Barta bounds for the odd (0,2) level of charges 5 and 2 in a plane at R = 0.8

An electron in ℝ² has H = −½Δ − 5/r_A − 2/r_B in atomic units, with A and B fixed 0.8 apart. With ξ = (r_A+r_B)/0.8 and η = (r_B−r_A)/0.8, the odd (0,2) state is y f(ξ)g(η), y being the coordinate across the axis, where f has no node and g has 2 nodes. We enclose its energy E without any integral.

Bounds are rounded outwards (lower ones down, upper ones up). Gaps come from the printed bounds.

For E = −(25/8)p², 2r_Ar_B(H−E) acts on fg as the sum of
X = −(ξ²−1)∂² − 3ξ∂ + p²(ξ²−1) − 5.6ξ and Y = −(1−η²)∂² + 3η∂ + p²(1−η²) − 2.4η.
X's lowest eigenvalue α and Y's third β grow with p and cancel at this level, so α + β ≥ 0 at some p proves E ≥ −(25/8)p². Barta's inequality, applied between the nodes, keeps them within the ranges of Xf/f and Yg/g for trial functions with the right numbers of nodes. These ratios have poles unless Xf and Yg vanish at the nodes.

From below, take p = 0.819, t = (ξ−1)/(ξ+1) in [0,1), and f = (ξ+1)^(1.919) e^(−0.819ξ)h(t). Then Xf/f has the term (1.638×3.419 − 5.6)ξ ≥ 0.000322, and the rest is −6.0218 − 4.6421t − [t(1−t)²h″ + (1.5 − 1.438t − 3.338t²)h′]/h. Put h = exp(∫v dt) with v = 0.888. That makes the rest
−7.3538 − 4.1537t + 4.5412t² − 0.7885t³,
whose turning and end values are −7.3538 at t = 0, −8.3970 at 0.53 and −7.7548 at 1. Adding the ξ term's 0.000322, α ≥ −8.397.
Put g = (η+0.393)(η−0.597)exp(∫v dη) with v = ℓ + (η+0.393)(η−0.597)(−0.005), where ℓ ≈ 0.3401 + 0.0691η has the least degree that makes Yg vanish at −0.393 and 0.597. Then Yg/g = 0.6708 − 2.4η − 0.6708η² − (1−η²)(0.1865 + 0.0378η + 0.0015η² − 0.0007η³ + (3×10⁻⁵)η⁴) + 3η(0.3412 + 0.0701η − 0.005η²) − (−7.9310 − 1.4085η − 0.2784η² + 0.02η³), the last bracket coming from differentiating the factor (η+0.393)(η−0.597). That is
8.4152 − 0.0056η + 0.0029η² + 0.0035η³ + 0.0015η⁴ − 0.0007η⁵ + (3×10⁻⁵)η⁶,
whose turning and end values are 8.4224 at η = −1, 8.4136 at 0.47 and 8.4168 at 1. So β ≥ 8.413, α + β ≥ 0.016, and E ≥ −(25/8)(0.819)² ≥ −2.097. Here and below, coefficients are shown rounded, but each step and value uses the exact ones.

From above, take p = 0.75, and f = (ξ+1)^(2.23) e^(−0.75ξ)h(t). Then Xf/f has the term (1.5×3.73 − 5.6)ξ ≤ −0.005, and the rest is −6.69 − 6.088t − [t(1−t)²h″ + (1.5 − 0.54t − 3.96t²)h′]/h. Put h = exp(∫v dt) with v = 1.4. That makes the rest
−8.79 − 7.292t + 9.464t² − 1.96t³,
whose turning and end values are −8.790 at t = 0, −10.334 at 0.45 and −8.578 at 1. Adding the ξ term's −0.005, α ≤ −8.58.
Put g = (η+0.39)(η−0.6)exp(∫v dη) with v ≈ 0.350 + 0.077η, which makes Yg vanish at −0.39 and 0.6. Then Yg/g = 0.563 − 2.4η − 0.563η² − (1−η²)(0.199 + 0.054η + 0.006η²) + 3η(0.350 + 0.077η) − (−7.919 − 1.433η − 0.307η²)
= 8.282 + 0.029η + 0.168η² + 0.054η³ + 0.006η⁴,
whose turning and end values are 8.373 at η = −1, 8.281 at −0.09 and 8.539 at 1. So β ≤ 8.54, α + β ≤ −0.04, and E ≤ −(25/8)(0.75)² ≤ −1.75.

At p = 0.819, α's floor −8.397 becomes −10.67 without the coefficient 0.888. At p = 0.819, β's floor 8.413 becomes 7.51 with the node −0.393 at −0.443, 7.09 with the node −0.393 at −0.343, 6.31 with the node 0.597 at 0.547, 7.03 with the node 0.597 at 0.647 and 8.404 without the coefficient −0.005. Without (ξ+1)^(1.919), Xf/f would fall like −3.143ξ and give no bound.

Tuning p, the nodes and the polynomials in the two exponents, of the listed degrees in t and η, gives these bounds on E. It starts from a fit to the finite-difference results below. The slack is how far the floors lie under α and β at the true p.
degrees | lower | upper | gap/(−E) | slack under α, β | time
0, 2 | −2.61 | −1.19 | 68% | 2, 0.01 | 70 ms
0, 3 | −2.60 | −1.19 | 68% | 2, 0.0001 | 0.1 s
1, 4 | −2.10 | −1.84 | 13% | 0.08, 4×10⁻⁵ | 0.1 s
1, 5 | −2.10 | −1.84 | 13% | 0.08, 1×10⁻⁶ | 0.1 s
2, 6 | −2.081 | −2.064 | 0.82% | 0.02, <10⁻⁶ | 0.1 s
3, 8 | −2.0755 | −2.0718 | 0.18% | 0.002, <10⁻⁶ | 0.2 s
4, 10 | −2.07509 | −2.07464 | 0.022% | 0.0009, <10⁻⁶ | 0.2 s

Finite differences, uncertified, give E ≈ −2.07489 and α = −β ≈ −8.414, with g vanishing at η ≈ −0.393 and 0.597.